A ring of 11 squares around 1/6 of a flux quantum

A B C D ·
E ○ ○ F ·
G H I J K

A flux f = 1/6 threads the hole ○, and the lettered unit squares are field-free, with Neumann walls. Bound the lowest eigenvalue λ₁ of the continuum magnetic Laplacian.

Bounds, including those on the difference between two levels, are rounded outwards (lower ones down, upper ones up). Gaps and that difference come from the printed bounds.

For an upper bound, let ψ have constant modulus, and let its phase change only across the strips from the hole to the outside: B, C, E, F, H and I of length 1. They add like resistors, to Σ1/length = 6, so λ₁ ≤ (π/3)²/(11×6) ≤ 0.0167.

From below, split ψ into its means on the squares and a remainder, which costs at least π². That gives 1/λ₁ ≤ 1/a + 1/π², where a is the lowest level of the squares' graph Laplacian, with the phase π/3 on GH. Less 0.00994, that matrix has these Gaussian pivots:

square | neighbours | diagonal | pivot
A | B E | 1.99006 | 1.990
B | A C | 1.99006 | 1.488
C | B D | 1.99006 | 1.318
D | C F | 1.99006 | 1.231
E | A G | 1.99006 | 1.178
F | D J | 1.99006 | 1.141
G | E H | 1.99006 | 1.114
H | G I | 1.99006 | 1.092
I | H J | 1.99006 | 1.074
J | F I K | 2.99006 | 1.010
K | J | 0.99006 | 3.0×10⁻⁵

All 11 are positive, so a > 0.00994 and λ₁ ≥ 0.00992. On Crouzeix–Raviart triangles of diameter h:

h | edges | Liu's bound | linear Ritz | gap/Ritz | time
1 | 77 | 0.0110 | 0.0137 | 20% | 10 ms
1/2 | 286 | 0.0116 | 0.0127 | 8.7% | 30 ms
1/4 | 1100 | 0.01192 | 0.01234 | 3.4% | 50 ms
1/8 | 4312 | 0.01204 | 0.01221 | 1.4% | 0.2 s

Given Liu's bound on a higher level, Lehmann–Goerisch with quartic elements encloses two.

f | graph bound | given | λ₁ | λ₂ | strips' bound
1/12 | 0.00248 | λ₃ ≥ 0.504 | 0.003037 to 0.003038 | 0.3253 to 0.3254 | π²/2376 ≤ 0.00416
1/6 | 0.00992 | λ₃ ≥ 0.552 | 0.01212 to 0.01213 | 0.2818 to 0.2819 | π²/594 ≤ 0.0167
1/4 | 0.0221 | λ₃ ≥ 0.604 | 0.02716 to 0.02717 | 0.2344 to 0.2345 | π²/264 ≤ 0.0374
1/3 | 0.0391 | λ₃ ≥ 0.652 | 0.04797 to 0.04798 | 0.1889 to 0.1890 | 2π²/297 ≤ 0.0665
5/12 | 0.0603 | λ₃ ≥ 0.687 | 0.07393 to 0.07394 | 0.1476 to 0.1477 | 25π²/2376 ≤ 0.104
1/2 | 0.0790 | λ₃ ≥ 0.7 | 0.09657 to 0.09659 | 0.1198 to 0.1199 | π²/66 ≤ 0.150

At f = 1/2 they avoid crossing by 0.0232 to 0.0234, and the lower quartic state has these probabilities, in percent and uncertified:

 0.1  1.9  6.7 11.7    ·
 0.9    ○    ○ 15.2    ·
 3.8  7.9 13.4 17.7 20.7